The hyperfine ground state of a colour centre with 11 nuclei

A spin 1, S₁, has H = Σ A S₁·I (model values, MHz) with 1 × ¹⁵N (I = 1/2, A = 50), 1 × ¹³C (I = 1/2, A = 4), 3 × ¹³C (I = 1/2, A = 3), 3 × ¹³C (I = 1/2, A = −10) and 3 × ¹³C (I = 1/2, A = −40). Bound the lowest energy E₀.

Bounds are rounded outwards (lower ones down, upper ones up), term by term in the sums for δ. Errors come from the printed bounds.

E₀ is at least the sum of the minima of H's parts, and for spins a ≤ b a dot product lies between −a(b+1) and ab. Nucleus by nucleus, E₀ ≥ −50×(1/2)×(1 + 1) − 4×(1/2)×(1 + 1) − 3×3×(1/2)×(1 + 1) − 3×10×1×(1/2) − 3×40×1×(1/2) = −138.

Call the groups' total spins S₂ to S₆. A star of bonds has no sign problem, so by Perron–Frobenius the ground state has each at its largest size, K = 1/2 for S₂, 1/2 for S₃, 3×1/2 = 3/2 for S₄, 3×1/2 = 3/2 for S₅ and 3×1/2 = 3/2 for S₆. Lieb–Mattis gives its total spin, S = |1/2 + 1/2 + 3/2 − 3/2 − 3/2 − 1| = 3/2. The collinear state gives E₀ ≤ −1×(50×1/2 + 4×1/2 + 3×3/2 + 10×3/2 + 40×3/2) = −106.5, and group by group E₀ ≥ −50×(1/2)×(1 + 1) − 4×(1/2)×(1 + 1) − 3×1×(3/2 + 1) − 10×1×(3/2) − 40×1×(3/2) = −136.5.

Slice the couplings into nested layers, each with one coupling to a sum of spins S(…):
  46 S₁·S₂ ≥ −46×(1/2)×(1 + 1) = −46
  S₁·S(2,3) ≥ −1×1×(1 + 1) = −2
  3 S₁·S(2,3,4) ≥ −3×1×(5/2 + 1) = −10.5
  −10 S₁·S₅ ≥ −10×1×(3/2) = −15
  −40 S₁·S₆ ≥ −40×1×(3/2) = −60
So E₀ ≥ −133.5.

The negative couplings give at least −75, and the positive ones can be treated another way. Split S₁ into 2 spins 1/2, and minimize each alone. For spin 1/2 and A > 0 the ground state has every group up and the central spin down, mixed with single flip-flops. Its energy is −ΣAK/2 − δ, where the secular equation reads δ = Σ A²K/(2ΣAK + 2δ − A). Here 2ΣAK = 63 and A²K = 50²×1/2 = 1250, 4²×1/2 = 8, 3²×3/2 = 13.5. The right side falls with δ, so upper and lower bounds alternate, starting from half the largest A:
  δ ≤ 25 gives δ ≥ 1250/63 + 8/109 + 13.5/110 ≥ 19.84 + 0.07 + 0.12 = 20.03
  δ ≥ 20.03 gives δ ≤ 1250/53.06 + 8/99.06 + 13.5/100.06 ≤ 23.56 + 0.09 + 0.14 = 23.79
  δ ≤ 23.79 gives δ ≥ 1250/60.58 + 8/106.58 + 13.5/107.58 ≥ 20.633 + 0.075 + 0.125 = 20.833
  δ ≥ 20.833 gives δ ≤ 1250/54.666 + 8/100.666 + 13.5/101.666 ≤ 22.867 + 0.08 + 0.133 = 23.08
So E₀ ≥ −75 − 2×(63/4 + 23.08) = −152.66. That does not improve on the layers.

From above, couple spins of sizes a and b to c (a ⊗ b → c), step by step. In a coupled state Sᵢ acts as gᵢS(X) (projection theorem), with g = 1 at first. Joining X to Y adds the energy G times the product S(X)·S(Y), where G = Σ A gᵢgⱼ over the bonds between them:
  Align S(1,6) to 5/2: g = 2/5 for spin 1 and 3/5 for spin 3/2, inner bonds −40×1.5 = −60.
  Align S(3,4) to 2: g = 1/4 for spin 1/2 and 3/4 for spin 3/2.
  S(1,6) with S₂, 5/2 ⊗ 1/2 → 2: product (6 − 8.75 − 0.75)/2 = −1.75, G = 50×(2/5) = 20, energy −35; g scales by (8.75 − 1.75)/6 = 7/6 and −1/6.
  S(1,2,6) with S₅, 2 ⊗ 3/2 → 7/2: product (15.75 − 6 − 3.75)/2 = 3, G = −10×(7/15) = −14/3, energy −14; g scales by (6 + 3)/15.75 = 4/7 and 3/7.
  S(1,2,5,6) with S(3,4), 7/2 ⊗ 2 → 3/2: product (3.75 − 15.75 − 6)/2 = −9, G = 4×(1/4)×(4/15) + 3×(4/15)×(3/4) = 13/15, energy −7.8.
So E₀ ≤ −60 − 35 − 14 − 7.8 = −116.8, with S = 3/2.

Diagonalizing 109 states certifies −121.47 ≤ E₀ ≤ −121.46 MHz. Measured from the upper end, and relative to the 14.96 that it gains below the collinear state, the errors are 111% for nuclei, 101% for groups, 80% for layers, 209% for δ and 31% for the coupled state. At total Sᶻ = 3/2, ⟨Sᶻ⟩ ≈ 0.646 for S₁, −0.257 for S₂, −0.298 for S₃, −0.896 for S₄, 1.200 for S₅ and 1.105 for S₆.